A renormalized lower bound for the cluster–Ising chain in a field

Each site n ∈ ℤ has a spin ½, with Pauli matrices Xₙ, Yₙ, Zₙ, and

H = Σₙ [−XₙZₙ₊₁Xₙ₊₂ − 2 XₙXₙ₊₁ − 0.5 Zₙ].

Bound the ground-state energy per site, e, by consistent marginals that a matrix-product tensor compresses.

Bounds are rounded outwards (lower ones down, upper ones up). Gaps come from the printed numbers.

Take the matrix-product state with A(↑) = [[15, −2], [2, −5]] and A(↓) = [[−11, −3], [3, −5]]. On the entries 11, 12, 22 of a symmetric M, its transfer map M → ΣAMAᵀ is [[346, 6, 13], [−3, −33, 25], [13, −50, 50]], with leading eigenvalue 346.55. Contracting with the left and right fixed points [[0.957, 0.005], [0.005, 0.043]] and [[0.957, −0.005], [−0.005, 0.043]] (shown rounded) gives ⟨XₙZₙ₊₁Xₙ₊₂⟩ = 0.32348, ⟨XₙXₙ₊₁⟩ = 0.89276 and ⟨Zₙ⟩ = 0.30184, so e ≤ −2.2599. Bond dimension χ = 16 gives e ≤ −2.260125. The best product state found has −2.243077, which puts the correlation energy at about 0.017048. Gaps to −2.260125, in brackets below, are fractions of that.

Minimizing the energy over density matrices of a window whose left and right marginals agree gives e ≥ −2.287 on 3 sites (158%), −2.2701 on 4 (59%), −2.2628 on 5 (16%), −2.26108 on 6 (5.6%), −2.26045 on 7 (1.9%) and −2.26025 on 8 (0.73%), the last in 13 s.

Beyond six sites, keep only ω = (1⊗W⊗1)ρ(1⊗W⊗1)ᵀ, of side 4χ², where W sends the inner spins to the product of their matrices: ↑↑ → [[221, −20], [20, 21]], ↑↓ → [[−171, −35], [−37, 19]], ↓↑ → [[−171, 37], [35, 19]], ↓↓ → [[112, 48], [−48, 16]], and so on. If R and L multiply in one more spin's matrix on the right and on the left, the next length's ω′ ⪰ 0 has tr_right ω′ = (1⊗R)ω(1⊗R)ᵀ and tr_left ω′ = (L⊗1)ω(L⊗1)ᵀ. The state is also averaged over the rotation by π about z, which the six-site ρ must respect. The true state meets all these conditions whatever the tensor, so each entry below is a lower bound on e. A column ends when it stalls, closes the gap or grows costly. No bound was obtained with χ = 4.

sites | side of ρ | the tensor above | a χ = 3 tensor with energy −2.260125
8 | 256 | −2.26025 (0.73%), 0.1 s | −2.26025 (0.73%), 0.4 s
12 | 4096 | −2.260139 (0.082%), 0.2 s | −2.260129 (0.023%), 2 s
16 | 65536 | −2.260138 (0.076%), 0.3 s | −2.260126 (0.0059%), 3 s
24 | 2²⁴ | −2.260138 (0.076%), 0.5 s | not run

Compression leaves a gap of 0.000001 at best in this table, 125 times smaller than the 0.000125 of eight full sites. A random χ = 2 tensor gives −2.26025 (0.73%) on 12 sites. Altogether −2.260126 ≤ e ≤ −2.260125. The lower bound comes from the table's entry for 16 sites and χ = 3, and the upper from the state with χ = 16, by separate certificates that are not printed.

uncertified mean | optimum on 16 sites, χ = 3 | a trial state of large χ
XₙZₙ₊₁Xₙ₊₂ | 0.3317 | 0.3317
XₙXₙ₊₁ | 0.8878 | 0.8878
Zₙ | 0.3057 | 0.3057